Overlapping pair projectors on a ring of eight sites

Each site has d states, and Pᵢⱼ projects two sites on the pair state (i,j) = Σₖ|kk⟩/√d. Enclose the lowest eigenvalue E₀ of
  (a) H = −P₁₂ − 3P₁₈ − 2P₂₃ − 2P₃₄ − 3P₄₅ − 2P₅₆ − 2P₆₇ − P₇₈, with d = 3
  (b) H = −P₁₂ − 2P₁₈ − 2P₂₃ − P₃₄ − 2P₄₅ − P₅₆ − 2P₆₇ − P₇₈, with d = 4
  (c) H = −P₁₂ − P₁₈ − P₂₃ − P₃₄ − P₄₅ − P₅₆ − P₆₇ − P₇₈, with d = 3

Bounds, including intermediate ones, are rounded outwards (lower ones down, upper ones up). Percentages come from the rounded numbers as printed.

(a) Giving each term its own lowest eigenvalue, E₀ ≥ −16. Two projectors that share a site obey PP′P = P/d², so their ranges overlap by 1/d. Divide each bond's coupling into weights w for its two ends. Around one site, Σ wP is then at most the top eigenvalue of the Gram matrix with diagonal w and other entries √(ww′)/d. That matrix is diagonal plus rank one, so a number λ, no less than any w, is at least that eigenvalue if Σ w/(dλ − (d − 1)w) ≤ 1. Split −H into the left sides of
  P₁₂ + (3/2)P₁₈ ≤ 1.73, as 1/3.19 + 1.5/2.19 ≤ 0.9985
  2P₂₃ + P₃₄ ≤ 2.19, as 2/2.57 + 1/4.57 ≤ 0.9971
  P₃₄ + (3/2)P₄₅ ≤ 1.73, as 1/3.19 + 1.5/2.19 ≤ 0.9985
  (3/2)P₄₅ + P₅₆ ≤ 1.73, as 1.5/2.19 + 1/3.19 ≤ 0.9985
  P₅₆ + 2P₆₇ ≤ 2.19, as 1/4.57 + 2/2.57 ≤ 0.9971
  (3/2)P₁₈ + P₇₈ ≤ 1.73, as 1.5/2.19 + 1/3.19 ≤ 0.9985
So E₀ ≥ −113/10 = −11.3.

For an upper bound, take 4a + b with a = (1,8)(2,3)(4,5)(6,7), b = (1,8)(2,3)(4,7)(5,6). Two such products, drawn together, form loops, and overlap by d^(loops − pairs). Pᵢⱼ multiplies that by 1 if i and j are an odd number of steps apart on a loop, by 1/d if an even number, and by 1/d² if on different loops. So
  ⟨a|H|a⟩ = −(10 + 6/9) = −32/3
  ⟨a|b⟩ = 1/3, ⟨a|H|b⟩ = −(1/3)(12 + 4/9) = −112/27
  ⟨b|H|b⟩ = −(7 + 9/9) = −8
and ⟨H⟩ = [16·(−32/3) + 8·(−112/27) − 8]/[16 + 8·(1/3) + 1] = −5720/531 ≤ −10.7721.

Hence −11.3 ≤ E₀ ≤ −10.7721, a gap of 5.9% of the trial energy's depth below the spectrum's mean (at −16/9). Numerically (uncertified) E₀ ≈ −10.9489, so the lower bound has 67% of the slack.

(b) Term by term, E₀ ≥ −12. Split −H into the left sides of
  (1/2)P₁₂ + P₁₈ ≤ 1.06, as 0.5/2.74 + 1/1.24 ≤ 0.9890
  (1/2)P₁₂ + P₂₃ ≤ 1.06, as 0.5/2.74 + 1/1.24 ≤ 0.9890
  P₂₃ + (1/2)P₃₄ ≤ 1.06, as 1/1.24 + 0.5/2.74 ≤ 0.9890
  (1/2)P₃₄ + P₄₅ ≤ 1.06, as 0.5/2.74 + 1/1.24 ≤ 0.9890
  P₄₅ + (1/2)P₅₆ ≤ 1.06, as 1/1.24 + 0.5/2.74 ≤ 0.9890
  (1/2)P₅₆ + P₆₇ ≤ 1.06, as 0.5/2.74 + 1/1.24 ≤ 0.9890
  P₆₇ + (1/2)P₇₈ ≤ 1.06, as 1/1.24 + 0.5/2.74 ≤ 0.9890
  P₁₈ + (1/2)P₇₈ ≤ 1.06, as 1/1.24 + 0.5/2.74 ≤ 0.9890
So E₀ ≥ −8.48.

For an upper bound, take 4a + b with a = (1,8)(2,3)(4,5)(6,7), b = (1,2)(3,8)(4,5)(6,7). So
  ⟨a|H|a⟩ = −(8 + 4/16) = −33/4
  ⟨a|b⟩ = 1/4, ⟨a|H|b⟩ = −(1/4)(9 + 3/16) = −147/64
  ⟨b|H|b⟩ = −(5 + 7/16) = −87/16
and ⟨H⟩ = [16·(−33/4) + 8·(−147/64) − 87/16]/[16 + 8·(1/4) + 1] = −2493/304 ≤ −8.2006.

Hence −8.48 ≤ E₀ ≤ −8.2006, a gap of 3.8% of the trial energy's depth below the spectrum's mean (at −3/4).

(c) Term by term, E₀ ≥ −8. Split −H into the left sides of
  (1/2)P₁₂ + (1/2)P₁₈ ≤ 2/3, as 0.5/1 + 0.5/1 = 1
  (1/2)P₁₂ + (1/2)P₂₃ ≤ 2/3, as 0.5/1 + 0.5/1 = 1
  (1/2)P₂₃ + (1/2)P₃₄ ≤ 2/3, as 0.5/1 + 0.5/1 = 1
  (1/2)P₃₄ + (1/2)P₄₅ ≤ 2/3, as 0.5/1 + 0.5/1 = 1
  (1/2)P₄₅ + (1/2)P₅₆ ≤ 2/3, as 0.5/1 + 0.5/1 = 1
  (1/2)P₅₆ + (1/2)P₆₇ ≤ 2/3, as 0.5/1 + 0.5/1 = 1
  (1/2)P₆₇ + (1/2)P₇₈ ≤ 2/3, as 0.5/1 + 0.5/1 = 1
  (1/2)P₁₈ + (1/2)P₇₈ ≤ 2/3, as 0.5/1 + 0.5/1 = 1
So E₀ ≥ −16/3 ≥ −5.3334.

For an upper bound, take 2a + 2b + c with a = (1,2)(3,4)(5,6)(7,8), b = (1,8)(2,3)(4,5)(6,7), c = (1,2)(3,4)(5,8)(6,7). So
  ⟨a|H|a⟩ = −(4 + 4/9) = −40/9
  ⟨a|b⟩ = 1/27, ⟨a|H|b⟩ = −(1/27)(8) = −8/27
  ⟨a|c⟩ = 1/3, ⟨a|H|c⟩ = −(1/3)(5 + 3/9) = −16/9
  ⟨b|H|b⟩ = −(4 + 4/9) = −40/9
  ⟨b|c⟩ = 1/9, ⟨b|H|c⟩ = −(1/9)(6 + 2/9) = −56/81
  ⟨c|H|c⟩ = −(3 + 5/9) = −32/9
and ⟨H⟩ = [4·(−40/9) + 8·(−8/27) + 4·(−16/9) + 4·(−40/9) + 4·(−56/81) − 32/9]/[4 + 8·(1/27) + 4·(1/3) + 4 + 4·(1/9) + 1] = −320/69 ≤ −4.6376.

Hence −5.3334 ≤ E₀ ≤ −4.6376, a gap of 19% of the trial energy's depth below the spectrum's mean (at −8/9). Numerically E₀ ≈ −4.9092, so the lower bound has 61% of the slack.